Ground-space overlaps and the gap of a 5-state chain with a matrix-product ground state

On an infinite chain with the states |0⟩, |1⟩, |2⟩, |3⟩, |4⟩, Ω has amplitudes ⋯A(s₁)A(s₂)⋯, where
A(0) = [[0,1,0], [2,1,0], [0,0,−1]]
A(1) = [[2,0,0], [−2,0,0], [0,0,1]]
A(2) = [[0,0,0], [0,0,1], [0,1,0]]
A(3) = [[1,0,0], [−1,−2,0], [0,0,−1]]
A(4) = [[0,0,1], [0,0,−1], [−1,0,0]]
In H = Σhᵢ, each h projects 2 adjacent sites on the kernel of their density matrix in Ω. Bound the bulk gap Δ.

All bounds are rounded outwards (lower ones down, upper ones up). Percentages come from the printed bounds.

The entries of A(s₁)A(s₂) give the 2-site states that occur in Ω:
(1,1): 2|00⟩ − 2|01⟩ − |03⟩ + 4|11⟩ + 2|13⟩ + 2|31⟩ + |33⟩ − |44⟩
(1,2): |00⟩ − 2|03⟩ + 2|10⟩ + |30⟩ + |42⟩
(1,3): |02⟩ − |04⟩ + 2|14⟩ + |34⟩ − |40⟩ + |41⟩ − |43⟩
(2,1): 2|00⟩ + 2|01⟩ + |03⟩ − 4|11⟩ − 2|13⟩ − |24⟩ − 4|30⟩ + 2|31⟩ + |33⟩ + |44⟩
(2,2): 3|00⟩ − 2|03⟩ − 2|10⟩ + |22⟩ − 3|30⟩ + 4|33⟩ − |42⟩
(2,3): |02⟩ + |04⟩ − 2|14⟩ − |20⟩ + |21⟩ − |23⟩ − 2|32⟩ + |34⟩ + |40⟩ − |41⟩ + |43⟩
(3,1): |04⟩ − |14⟩ + 2|20⟩ − 2|21⟩ − |23⟩ + |34⟩ − 2|41⟩ − |43⟩
(3,2): −|02⟩ + |12⟩ + |20⟩ − 2|23⟩ − |32⟩ − |40⟩
(3,3): |00⟩ − |01⟩ + |03⟩ − |10⟩ + |11⟩ − |13⟩ + |22⟩ − |24⟩ + |30⟩ − |31⟩ + |33⟩ − |44⟩
They span 9 of 25 dimensions. Products of length 2 span all 3×3 matrices and 3 sites have exactly 9 zero-energy states. So on any longer stretch those differ only by their end indices, and Ω is the infinite chain's only one.

Lower bounds. Let εₘ be the least nonzero level of m consecutive terms with open ends. Terms more than 1 apart commute, so their products are ≥ 0, and ‖h‖ ≤ 1. Squaring the block and adding its translates, as Knabe did, then gives Δ ≥ (mεₘ − 1)/(m − 1), which no length below makes positive. A semidefinite program also looks for a γ for which H² − γH splits into positive m-term pieces and positive distant products, so Δ ≥ γ.
m | largest matrix | εₘ ≥ | unknowns in the program | γ | seconds
2 | 63 | 0.0959 | 72 | fails (≈ −0.54) | 0.07
3 | 313 | 0.1012 | – | not run | 0.09

The transfer map E(X) = ΣA(s)XA(s)ᵀ is [[5,0,0,1,1], [−5,−2,2,1,−1], [−5,2,−2,1,−1], [9,4,4,5,2], [1,0,0,1,3]] on X₁₁,X₁₂,X₂₁,X₂₂,X₃₃ and [[1,−1,−1,0], [−3,1,1,1], [−1,0,1,−1], [1,1,−3,1]] on X₁₃,X₂₃,X₃₁,X₃₂. From (x + 4)(x − 8)(x² − 2x − 4)(x² − 2x − 2)(x³ − 5x² − 5x + 28) = 0 its top eigenvalue is λ = 8, with left eigenvector L = [[3,1,0], [1,2,0], [0,0,1]] and right R = [[12,−5,0], [−5,28,0], [0,0,8]]. The next in modulus is 4.84, so the correlation length is 1.99.

Inner products of n-site ground states are entries of Eⁿ, here block by block:
E²: [[35,4,4,11,10], [−17,12,−4,−1,−6], [−17,−4,12,−1,−6], [52,20,20,44,17], [17,4,4,9,12]]; [[5,−2,−3,0], [−6,5,2,1], [−3,0,5,−2], [2,1,−6,5]]
E³: [[244,44,44,108,79], [−140,−36,28,−20,−45], [−140,28,−36,−20,−45], [473,176,176,329,151], [138,36,36,82,63]]; [[14,−7,−10,1], [−22,12,10,4], [−10,1,14,−7], [10,4,−22,12]]
They fix δ = ‖G_XY G_YZ − G_XYZ‖, where G projects on the zero-energy states of adjacent stretches X, Y, Z. Following Fannes, Nachtergaele and Werner, cover the chain by blocks XY of m terms, s = |X| = |Z| sites apart. Each is at least εₘ(1 − G), and those projectors add up to an operator with gap at least 1 − 2δ. Averaging over the s placements gives Δ ≥ (s/m)εₘ(1 − 2δ):
2+1+2 sites: δ ≤ 0.705, no bound
2+2+2 sites: δ ≤ 0.359, Δ ≥ (2/3)·0.1012·0.282 ≥ 0.0190
Nachtergaele's martingale method instead sorts an excitation by the leftmost site Z at which it leaves the ground space. If YZ has n sites and m terms, X is infinite and δ√n < 1, then Δ ≥ εₘ(1 − δ√n)²/m:
∞+2+1 sites: δ ≤ 0.337, δ√3 ≤ 0.584, Δ ≥ 0.0959·0.416²/2 ≥ 0.00829
∞+3+1 sites: δ ≤ 0.217, δ√4 ≤ 0.434, Δ ≥ 0.1012·0.566²/3 ≥ 0.0108

One site has density matrix [[240,−66,0,−149,0], [−66,152,0,44,0], [0,0,44,0,−3], [−149,44,0,248,0], [0,0,−3,0,36]]/720. A single mode Σₓe^(ikx)(Oₓ − ⟨O⟩)Ω is orthogonal to Ω, so Δ is at most its energy f/S, where f and S are the Fourier sums over all x of ⟨O₀†HOₓ⟩ and of the connected Cₓ = ⟨O₀†Oₓ⟩. Cₓ and S come from unrounded values. The 9 best distinct bounds from the |s⟩⟨t|, with k the best multiple of π/2 or π/3 for each O:
O | ⟨O⟩ | C₀, C₁, C₂ | f | k | S | Δ ≤
|0⟩⟨3| | −149/720 | 0.302, −0.0177, 0.0489 | 0.276 + 0.000460 cos k | π | 0.474 | 0.582
|1⟩⟨1| | 19/90 | 0.167, 0.0568, 0.0351 | 0.137 + 0.00586 cos k | 0 | 0.451 | 0.317
|1⟩⟨4| | 0 | 1/20, 1/80, 37/5760 | 0.0497 + 0.00400 cos k | 0 | 881/9108 | 0.556
|2⟩⟨0| | 0 | 1/3, −7/960, 3/1280 | 0.3537 + 0.05289 cos k | π | 0.3533 | 0.852
|2⟩⟨3| | 0 | 31/90, 83/5760, 0.00623 | 0.338 − 0.0210 cos k | 0 | 0.391 | 0.811
|3⟩⟨0| | −149/720 | 0.291, −0.0177, 0.0489 | 0.254 − 0.0344 cos k | 0 | 0.397 | 0.554
|3⟩⟨1| | 11/180 | 0.207, 97/16200, 0.00538 | 0.1986 − 0.003425 cos k | 0 | 0.2338 | 0.835
|3⟩⟨2| | 0 | 11/180, 83/5760, 0.00623 | 0.05445 + 0.007288 cos k | 0 | 0.1075 | 0.575
|4⟩⟨1| | 0 | 19/90, 1/80, 37/5760 | 0.2524 − 0.03957 cos k | 0 | 0.2578 | 0.826
Optimizing a plane wave of one tensor that replaces the A's on 1, 2, 3 sites (36, 180, 900 parameters, 7 s) gives Δ ≤ 0.0738, 0.0635, 0.0624 at k = 0.

So 0.0190 ≤ Δ ≤ 0.0624, a width of 70% of the upper bound. Overlapping blocks reach 30% of the upper bound, and the martingale method 17%.